H in a slab of width 6 and in a magnetic field of 1: a short moment bootstrap, with its complete proof

An electron moves at distance r from a nucleus of charge 1 fixed at the origin. A magnetic field of strength 1 is parallel to z. In the symmetric gauge, and with spin left out, it adds 1²/8 times the squared distance from the axis. A hard wall confines it to −3 ≤ z ≤ 3. E is the lowest level with angular momentum 0 about the z axis. In atomic units
  H = −∇²/2 + V, with V = (r² − z²)/8 − 1/r.
A large variational calculation gives E ≈ −0.322405 (computed). The task is to bound E from below without a basis set, by a proof that can be checked by hand.

The configurations are |z| ≤ r with −3 ≤ z ≤ 3. The lowest state is unique and has no nodes, so it is a function of r and z that is even in z. With Δ = ∇²,
  |∇r|² = 1, |∇z|² = 1, ∇r·∇z = z/r, Δr = 2/r, Δz = 0.

Let ψ be the lowest state, ⟨X⟩ the mean of X with weight |ψ|², and g = ∇ ln ψ. For any function f, ⟨f(H − E)⟩ = 0, which after integrating by parts reads
  ⟨f|g|²/2 + f(V − E) − Δf/4⟩ = 0.
For any vector field Y, integrating by parts gives
  ⟨Y·g + div Y/2⟩ = 0,
where div(h∇v) = ∇h·∇v + hΔv. Here Y and ∇f must stay bounded near the charges, have no jumps, and grow at most like a power, so that no boundary term is left. The bootstrap keeps a few of these identities, forgets that they come from a wave function, and allows any probability distribution of the configuration and of g that satisfies them. The bound is the lowest energy of any allowed distribution. An identity that this distribution already satisfies can't improve it alone. One that it violates may not either, if other distributions tie with it. To prove a bound, add the identities with multipliers, so that f and Y become sums. Completing the square in g gives
  ⟨f(V − E) − Δf/4 + div Y/2 − |Y|²/(2f)⟩ ≤ 0, provided that f ≥ 0.
So if the function in these brackets is nowhere negative with E₀ in place of E, then (E − E₀)⟨f⟩ ≥ 0, and E ≥ E₀. “Proved” means that this was verified rigorously for all configurations by Bernstein subdivision. Proved bounds are rounded outwards. Limits are for ε → 0⁺, and a vanishing probability can still add to a mean that is large there. The distributions are rounded, so they meet even the kept identities only to within about 3% of their terms.

Each round scans a list of 10 simple identities for single additions, taking each f with its matching Y. It also looks for groups, by adding all the identities up to some degree and, if they gain, dropping the least useful in turn. It sets aside additions that gain too little, are numerically doubtful, or would make more than 8 identities in all. Of the rest it keeps the one with the largest estimate of ln(old gap/new gap)/(n + 1), even if another has a better bound. Here n is the number of identities added, and the gap is to the computed E. Any other additions shown are picked afterwards, and only if their bounds are worse and don't nearly tie. The tests on the distributions also come afterwards, and play no part in the choice.

Start with (1) and (2):
  (1) f = 1: ⟨|g|²⟩/2 + ⟨r² − z²⟩/8 − ⟨1/r⟩ − E = 0.
  (2) Y = ∇r: ⟨∇r·g⟩ + ⟨1/r⟩ = 0.
With f = 1 and Y = ∇r, E ≥ −0.5 is proved.
The allowed distribution with the lowest energy is about this one (computed), which no wave function has:
  probability 1 at r = 1, z = 1 (along +z), with g = −∇r

Round 1. Some of the candidate identities, tested on this distribution with E = −0.5:
  (3) Y = z∇z: ⟨z∇z·g⟩ + 1/2 = 0.
    Here the left side is −1.00 + 0.50 ≈ −0.50.
  (4) Y = r∇r: ⟨r∇r·g⟩ + 3/2 = 0.
    Here the left side is −1.00 + 1.50 ≈ 0.50.
  (5) f = r: ⟨r|g|²⟩/2 − ⟨1/r⟩/2 − 1 + ⟨r(r² − z²)⟩/8 − E⟨r⟩ = 0.
    Here the left side is 0.50 − 0.50 − 1.00 + 0 + 0.50 ≈ −0.50.
  (6) Y = z²∇r: ⟨z²∇r·g⟩ + 2⟨z²/r⟩ = 0.
    Here the left side is −1.00 + 2.00 ≈ 1.00.
Adding identities to those kept so far would give (computed):
  (3): E ≥ −0.449
  (3) and (4): E ≥ −0.380
  (4) and (5): no gain (meaning under about 1% of what is left to gain)
  (6): no gain
  (4): no gain
Keep (3) and (4). The optimum is near f = 1 and Y = (1 + 0.204r)∇r − 0.172z∇z.
The search goes on, and adds identities in one more round. A short proof is then sought for each round in turn, from the last back, and this is the latest round that gives one. The best bound proved along the way, by Bernstein subdivision, is E ≥ −0.3334, with f = 1 + 0.024r² and Y = (1.001 + 0.161r + 0.1r²)∇r + (−0.063z − 0.085rz)∇z.

For a short proof, settle for E₀ = −0.39. Try larger and larger scales for the multipliers, rounding them to whole numbers one at a time and optimizing the rest again. The shortest proof found has f = 36 and Y = (36 + 7r)∇r − 6z∇z. Then
  Δf = 0
  div Y = 72/r + 15
  |Y|² = (36 + 7r)² − 12z²(36 + 7r)/r + 36z²
  U = f(V − E₀) − Δf/4 + div Y/2 = 4.5(r² − z²) + 21.54
No term of f is negative, so it remains to show that 2fU ≥ |Y|². Multiply by D = 25r, which is positive:
  2DU = 1077r + 225r³ − 225rz²
  D|Y|² = 32400r + 12600r² − 10800z² + 1225r³ − 1200rz²
  N = D(2fU − |Y|²) = 6372r − 12600r² + 10800z² + 6875r³ − 6900rz²
Using the symmetry, put r = 3 − 3v + w and z = 3 − 3v, with 0 ≤ v ≤ 1 and w ≥ 0. Then
  N = 2241 + 15309v + 54297w − 18225v² − 171450vw + 49275w² + 675v³ + 123525v²w − 61875vw² + 6875w³
    = 2088v(1 − v)(3 − 4w)² + 6300w(w − v²)² + 9(1 − v)²(249 + 99v + 3909w + 12v² + 5354w² + 121vw²) + 9(1 − v³)(12v + 121w²) + 12744w(1 − v)³ + 6372w(1 − v)²(1 − v²) + 575w³ + 72v⁴w
In the final forms, every term is a product of squares and of factors that are nonnegative in the allowed ranges, so N ≥ 0 everywhere, and E ≥ −0.39.